19 spin-polarized electrons in a two-dimensional parabolic dot

N = 19 spin-polarized electrons have H = Σ½(pᵢ² + rᵢ²) + ΣV(rᵢⱼ) on ℝ², in oscillator units, with V = 0.5/r for each of 171 pair distances r. The ratio of the oscillator length to the effective Bohr radius is thus 0.5. E is the ground-state energy.

Bounds are rounded outwards (lower ones down, upper ones up). Gaps come from the printed numbers.

Filling shells gives 1 × 1 + 2 × 2 + 3 × 3 + 4 × 4 + 5 × 5 + 4 × 6 = 79 for V = 0, of which 78 is internal. Keeping fractions x of the internal kinetic energy and y of the trap leaves 78√(xy).

Tangent: convexity in r² gives 1/r ≥ 3/(2 × 3.2) − r²/(2 × 3.2³). Over 171 pairs that uses 19 × 0.5/3.2³ = 0.28992 of the trap, so E ≥ 1 + 78√0.71008 + 128.25/3.2, at least 106.80.

Pairs: give them 0.02 of the kinetic energy and 0.3 of the trap, as 0.04p²/19 + 0.3r²/38 + 0.5/r each. Its levels are certified to be at least 0.2443 in odd states. So E ≥ 1 + 78√(0.98 × 0.7) + 171 × 0.2443 ≥ 107.37. Giving them everything, as Hall and Post do, yields 81.19.

Onsager: centre a countercharge 19 on the centre of mass, ρ = 0, with surface density ∝ √(4.15² − ρ²). In the plane its potential is at least 14.25π(1 − ρ²/34.445)/4.15, and its self-energy is 108.3π/4.15. Spreading each electron on a sphere of radius 4.15/√57 costs at most √57/4.15. As field energy is positive, ΣV + 0.31318 × ½Σρᵢ² ≥ 0.5 × (122.976 − 34.566) up to rounding, so E ≥ 1 + 78√0.68682 + 44.205, at least 109.84.

From above, average the C(6, 4) determinants of least quanta at internal frequency Ω. By relative quanta q, with 1/r in units of √(πΩ/2):
q | pairs | ⟨1/r⟩ | product
1 | 3617/64 | 1/2 | 28.258
3 | 111/2 | 3/8 | 20.813
5 | 1191/32 | 5/16 | 11.631
7 | 35/2 | 35/128 | 4.785
9 | 273/64 | 63/256 | 1.050
The sum is 66.537, so the energy is 1 + 39(Ω + 1/Ω) + 41.696√Ω, and Ω = 0.79 gives E ≤ 118.24.

Relative to the shift 118.24 − 79, the gaps are 29% for the tangent, 28% for pairs and 21% for Onsager, so 109.84 ≤ E ≤ 118.24.

For other N:
N | free | tangent point | tangent bound | radius | Onsager | Ω | upper
9 | 26 | 2.65 | 32.95 | 3.65 | 32.38 | 0.84 | 35.40
18 | 73 | 3.15 | 98.18 | 4.1 | 100.63 | 0.79 | 108.46
20 | 85 | 3.25 | 115.56 | 4.2 | 119.24 | 0.79 | 128.22
38 | 222 | 3.85 | 318.44 | 4.85 | 341.89 | 0.75 | 362.62